Anticommutation bounds for the Kitaev model on a 16-site fragment of the square lattice

With Pauli matrices X, Y, Z on 16 sites, H is the sum of
XᵢXⱼ on i–j = 2–9, 3–10, 4–5, 6–13, 7–8, 11–12, 14–15
2YᵢYⱼ on i–j = 1–3, 4–11, 5–6, 7–14, 8–9, 12–13, 15–16
3ZᵢZⱼ on i–j = 3–4, 5–12, 6–7, 8–15, 9–16, 10–11, 13–14
Bound its lowest eigenvalue E₀.

Bounds are rounded outwards (lower ones down, upper ones up). Percentages come from the printed bounds.

The 21 terms alone give E₀ ≥ −7×1 − 7×2 − 7×3 = −42. If strings P anticommute in pairs, (Σ cP)² = Σ c². Split H into such groups, and add up their minima:
  X₂X₉ + 2Y₈Y₉ + 3Z₉Z₁₆ ≥ −√14
  X₃X₁₀ + 2Y₁Y₃ + 3Z₃Z₄ ≥ −√14
  X₄X₅ + 2Y₅Y₆ + 3Z₅Z₁₂ ≥ −√14
  X₆X₁₃ + 2Y₁₂Y₁₃ + 3Z₁₃Z₁₄ ≥ −√14
  X₇X₈ + 2Y₇Y₁₄ + 3Z₆Z₇ ≥ −√14
  X₁₁X₁₂ + 2Y₄Y₁₁ + 3Z₁₀Z₁₁ ≥ −√14
  X₁₄X₁₅ + 2Y₁₅Y₁₆ + 3Z₈Z₁₅ ≥ −√14
So E₀ ≥ −7×√14 ≥ −26.192.

From above, take a stabilizer state with Z₃Z₄ = Z₅Z₁₂ = Z₆Z₇ = Z₈Z₁₅ = Z₉Z₁₆ = Z₁₀Z₁₁ = Z₁₃Z₁₄ = −1. The other 14 terms average 0, as each anticommutes with one of these (X₂X₉ with Z₉Z₁₆, X₃X₁₀ with Z₃Z₄, X₄X₅ with Z₃Z₄, X₆X₁₃ with Z₆Z₇, X₇X₈ with Z₆Z₇, X₁₁X₁₂ with Z₅Z₁₂, X₁₄X₁₅ with Z₈Z₁₅, Y₁Y₃ with Z₃Z₄, …). So E₀ ≤ −7×3 = −21.

A Lanczos vector on 65,536 states certifies E₀ ≤ −25.71144. Relative to that upper bound, the groups are 1.9% off and the stabilizer state 18%. A moment bound minimizes ⟨H⟩ requiring only ⟨O†O⟩ ≥ 0, for O in the span of 1 and:
  the 48 single Paulis (21 moments after symmetry): no gain over −42
  the 21 terms, knowing only which anticommute (Lovász): E₀ ≥ −26.192, 1.9% off
  the terms, with their true products (193 moments): E₀ ≥ −26.192, 1.9% off
  + all strings on a site or bond (327 moments): E₀ ≥ −26.192, 1.9% off
  + products of touching terms (814 moments, 0.3 s): E₀ ≥ −25.727, 0.061% off
  + products of any two terms (3882 moments, 20 s): E₀ ≥ −25.7115, <0.001% off

Uncertified means of each type of term:
term | Lovász | last relaxation | a ground state
XX | −0.267 | −0.271 | −0.271
YY | −0.535 | −0.503 | −0.503
ZZ | −0.802 | −0.799 | −0.799